The mass polarization in the lowest ⁴Pᵉ level of Fe²³⁺, from bounds on energies

Fe²³⁺ has three electrons around a clamped point nucleus of charge Z = 26. In the continuum, H = Σᵢ(pᵢ²/2 − 26/rᵢ) + Σᵢ<ⱼ 1/rᵢⱼ hartree. The sector ⁴Pᵉ has spin 3/2, L = 1 and even parity, with multiplets at E₁ ≤ E₂ ≤ …. Enclose the mean of A = Σᵢ<ⱼ pᵢ·pⱼ in the exact state at E₁.

Bounds, including those on the percentage change in the shift, are rounded outwards (lower ones down, upper ones up). Widths and that change come from the printed bounds.

Let E(s) be the lowest ⁴Pᵉ level of H + sA. Using the exact state as a trial function for it gives E(s) ≤ E₁ + s⟨A⟩. So an upper bound on E₁ and a lower bound on E(s) confine ⟨A⟩, from below if s > 0 and from above if s < 0. With 300 Gaussians exp(−Σ aᵢⱼ rᵢ·rⱼ) times one component of u × v, with u and v linear in the rᵢ, projected on ⁴Pᵉ, E₁ ≤ −491.310849. That state has ⟨A⟩ = −94.65, which isn't a bound. A separate calculation gives E₁ ≥ −491.312 and E₂ ≥ −449.205.

With T the kinetic energy, (Σpᵢ)² ≥ 0 gives A ≥ −T, and Σ(pᵢ − pⱼ)² ≥ 0 gives A ≤ 2T. The virial theorem has ⟨T⟩ = −E₁, so for free −491.312 ≤ ⟨A⟩ ≤ 982.624.

Temple's inequality for H + sA needs a lower bound ρ on its second level. The kinetic energy T + sA is at least (1 − s)T for s > 0, and (1 − 2|s|)T for s < 0. By dilation, −449.205 divided by the same factor will do. It sinks to −491.310849 at s = 0.086 and s = −0.043, which limits the steps. We reoptimize the Gaussians for each s, and use the form of the inequality that weights the residual by inverse kinetic energy, in ball arithmetic. The sixth column is the width of E(s)'s enclosure divided by the size of s.
s | ρ | E(s) ≤ | E(s) ≥ | ⟨A⟩ | width per step | seconds
−0.02 | −467.922 | −489.495462 | −489.496535 | ≤ −90.71 | 0.054 | 19
−0.005 | −453.743 | −490.842462 | −490.842888 | ≤ −93.59 | 0.085 | 18
−0.002 | −451.010 | −491.122325 | −491.122679 | ≤ −94.085 | 0.18 | 19
−0.0005 | −449.655 | −491.263571 | −491.263906 | ≤ −93.886 | 0.67 | 19
0.0005 | −449.430 | −491.358223 | −491.358562 | ≥ −95.426 | 0.68 | 19
0.002 | −450.106 | −491.500934 | −491.501277 | ≥ −95.214 | 0.17 | 19
0.005 | −451.463 | −491.788994 | −491.789428 | ≥ −95.72 | 0.087 | 18
0.02 | −458.373 | −493.282505 | −493.283065 | ≥ −98.62 | 0.028 | 20

The best steps are 0.002 and −0.002, so −95.214 ≤ ⟨A⟩ ≤ −94.085, a width of 0.23% of the kinetic energy. At s = 0 the same inequality gives E₁ ≥ −491.311181, a width of only 3.3×10⁻⁴. The upper bounds at s = 0 and ±0.02 bend as −200s², so a step costs about 200|s| + 3.3×10⁻⁴/|s|. That is least at |s| = 0.0013, where the two sides add up to 1.0, against the actual 1.1.

To first order a nucleus of mass M shifts the level by ⟨(Σpᵢ)²⟩/2M = (−E₁ + ⟨A⟩)/M. With −491.311181 ≤ E₁ ≤ −491.310849, the numerator lies in [396.0, 397.3]. In this level, 1s2p² at large Z, the momenta are proved to be opposed on average, which takes 19.14 to 19.38% from the shift that reduced masses alone would give.